Saturation field of competing exchange on a four-coordinated hexagonal net, J = (−1, 1, 0.6)

Spins 1/2 sit on an infinite four-coordinated hexagonal net. Its 3D cell has six sites (A1 to A6), and A2(−1,0,0) is A2 shifted by (−1,0,0) cells. Each cell's twelve bonds form three symmetry classes:
class 1, J₁ = −1: A1–A2, A3–A5, A4–A6 (making dimers)
class 2, J₂ = 1: A1–A2(−1,0,0), A3–A5(0,1,0), A4–A6(1,1,0) (making dimers)
class 3, J₃ = 0.6: A1–A3, A1–A6(0,0,−1), A2–A4(0,0,−1), A2–A5, A3–A4, A5–A6 (making chains)
H = Σ J Sᵢ·Sⱼ − h Σ Sᶻᵢ counts each bond once, with ħ = 1. Bound h*, the least h at which the fully polarized state is a ground state.

Bounds are rounded outwards (lower ones down, upper ones up), and a tiny safety margin can shift even round values. Gaps and percentages come from the printed bounds.

Let p₁, p₂, p₃ average the singlet projector Π = 1/4 − S·S by class, and n average ν = 1/2 − Sᶻ. A cell's energy exceeds the polarized state's by 3p₁ − 3p₂ − 3.6 p₃ + 6hn. Since 0 ≤ Πᵢⱼ ≤ νᵢ + νⱼ, and the antiferromagnetic couplings sum to 2.2 at A1, h* ≤ 2.2.

Give a magnon, or one flipped spin, the amplitudes u = 2, 2, −5, 5, −5, 5 on A1, A2, A3, A4, A5, A6, changing sign with each step along the second or third axis. A bond's Π is then (Δu)²/2, and by class Σ(Δu)² is 0, 2 × 10² = 200 and 4 × 7² + 2 × 10² = 396. So h* ≥ (200 + 0.6 × 396)/(2 × 108) = 547/270 > 2.025.

Each of these optimized states lies below the polarized one for h under its entry, by interval arithmetic.
state | h* ≥
one magnon, with Bloch phases (0°, 180°, 180°) per cell | 2.026
24 unentangled spins, repeated by (2,2,0) (1,0,1) (1,0,−1), with n = 0.06 | 1.893
one 16-site and one 8-site cluster, repeated by (2,2,0) (1,0,1) (1,0,−1), with n = 0.09 | 1.896
one 16-site and one 8-site cluster joined by one 4-site, six 3-site and one 2-site gate, repeated by (2,2,0) (1,0,1) (1,0,−1), with n = 0.10 | 1.898
A search for compact bound states of two, three or four magnons found none that beats one magnon.

Spread the coefficients of 3p₁ − 3p₂ − 3.6 p₃ + 6hn over a cluster to make an operator W, perhaps with added terms whose weights cancel over equivalent places. If W ≥ 0, then summing its symmetry copies shows that no state lies below the polarized one, so h* ≤ h. Here are five of 38 clusters tried with tuned weights, each the best trade-off of bound and simplicity in its size range, except IV, picked as a weaker contrast:
I, a class-3 bond with four of its six neighbours: A1, A3, A2, A5, A2(−1,0,0), A5(0,1,0)
II, an octagon: A1, A3, A5, A6, A4(−1,−1,0), A3(−1,−1,0), A5(−1,0,0), A2(−1,0,0)
III, an octagon with four of its 14 neighbours: A1, A3, A5, A6, A4(−1,−1,0), A3(−1,−1,0), A5(−1,0,0), A2(−1,0,0), A2, A4, A1(0,0,1), A6(0,0,−1)
IV, a square with its eight neighbours: A1, A2, A5, A3, A4, A6, A4(0,0,−1), A6(0,0,−1), A1(1,0,0), A2(−1,0,0), A3(0,−1,0), A5(0,1,0)
V, an octagon with six of its 14 neighbours: A1, A3, A5, A6, A4(−1,−1,0), A3(−1,−1,0), A5(−1,0,0), A2(−1,0,0), A2, A4, A1(0,0,1), A6(0,0,−1), A3(−1,0,0), A5(−1,−1,0)
The table has the best h at which a search by Newton's method certified each, to 0.001, with the number of free weights in brackets.
cluster | sites | equal weights | tuned weights | added pair terms | added three-site terms | gap relative to 2.026 | seconds
I | 6 | 2.507 | 2.201 (3) | 2.201 (5) | 2.201 (9) | 8.6% | 1
II | 8 | 2.418 | 2.096 (5) | 2.096 (13) | 2.096 (29) | 3.5% | 1
III | 12 | 2.771 | 2.096 (10) | 2.051 (40) | not run | 1.2% | 5
IV | 12 | 2.958 | 2.201 (4) | 2.201 (14) | not run | 8.6% | 4
V | 14 | 3.099 | 2.096 (12) | 2.051 (58) | not run | 1.2% | 42

At h = 2.1, number the sites of II from 1 to 8 and share out these weights evenly:
Π, class 1, total 3: 3 over 2–3
Π, class 2, total −3: −2 over 1–8, 4–5; −1 over 6–7
Π, class 3, total −3.6: −1.8 over 1–2, 3–4; −1.8 over 5–6, 7–8
ν, total 12.6: 3.6 over 1, 4; 1.7 over 2, 3; 3.7 over 5, 8; 3.6 over 6, 7
With 1 to 6 flipped spins, W's lowest levels are 0.0017, 0.17, 0.51, 1.3, 2.9, 5.6, and no other sector of flipped spins goes below the least of them. Interval Cholesky factorization proves W ≥ 0.0016 outside the polarized state, where it vanishes, so h* ≤ 2.1. The table's 2.096 comes from a separate certificate at that h, with the weights tuned to seven decimals.

The best upper bound is the table's entry for III with added pair terms, whose certificate isn't printed. So 2.026 ≤ h* ≤ 2.051. Cluster III closes 86% of the distance from 2.2 to 2.026. No state tried beats the single magnon's 2.026, but the bounds leave room for one.